Energy bounds for the spin-1 Heisenberg chain with random bonds

An infinite chain has spins Sₙ of length 1 (ħ = 1). A bond of type A adds Sₙ·Sₙ₊₁ to H, and one of type B adds 0.75 Sₙ·Sₙ₊₁. Each bond is independently A with probability 1/4. Bound the ground-state energy per site, e.

Bounds are rounded outwards (lower ones down, upper ones up). Gaps and percentages come from the printed numbers.

Share each term equally among the windows of three spins that hold it. H is the sum of the windows' operators, so e is at least the mean of their lowest levels.

bonds | frequency | operator | lowest level
AA | 1/16 | 0.5 S₁·S₂ + 0.5 S₂·S₃ | −1.5
AB | 3/16 | 0.5 S₁·S₂ + 0.375 S₂·S₃ | −1.3200
BA | 3/16 | 0.375 S₁·S₂ + 0.5 S₂·S₃ | −1.3200
BB | 9/16 | 0.375 S₁·S₂ + 0.375 S₂·S₃ | −1.125

So e ≥ −1.2216.

From above, cut the chain into blocks in symmetrized ground states, so that cut bonds average to zero. For example, open blocks have ground energies −2.000 for A, −1.500 for B, −4.646 for AAA, −4.213 for AAB, −4.382 for ABA, −3.928 for ABB, −3.792 for BAB and −3.484 for BBB. Cuts chosen from left to right, each after seeing the bonds of the longest allowed block and the next bond, give e ≤ −0.812 for blocks of up to 2 spins, −0.949 for 4, −1.006 for 6 and −1.036 for 8.

In the optimized lower bounds below, each window may pass to the next any operator on their common spins, which can beat the shares printed above. A gap is the distance to −1.036, as a fraction of |e| ≈ 1.036.

spins | words | equal shares | gap | optimized | gap | time
3 | 4 | −1.2216 | 18% | −1.2216 | 18% | 0.1 s
4 | 8 | −1.261 | 22% | −1.221 | 18% | 0.4 s
5 | 16 | −1.187 | 15% | −1.169 | 13% | 3 s

Hence −1.169 ≤ e ≤ −1.036. The lower bound comes from the optimized windows of five spins in this table, by a separate certificate that is not printed. As an uncertified estimate, a matrix-product state on a typical sample of 1500 bonds has −1.141 per site, which suggests that roughly 79% of this gap is the upper bound's.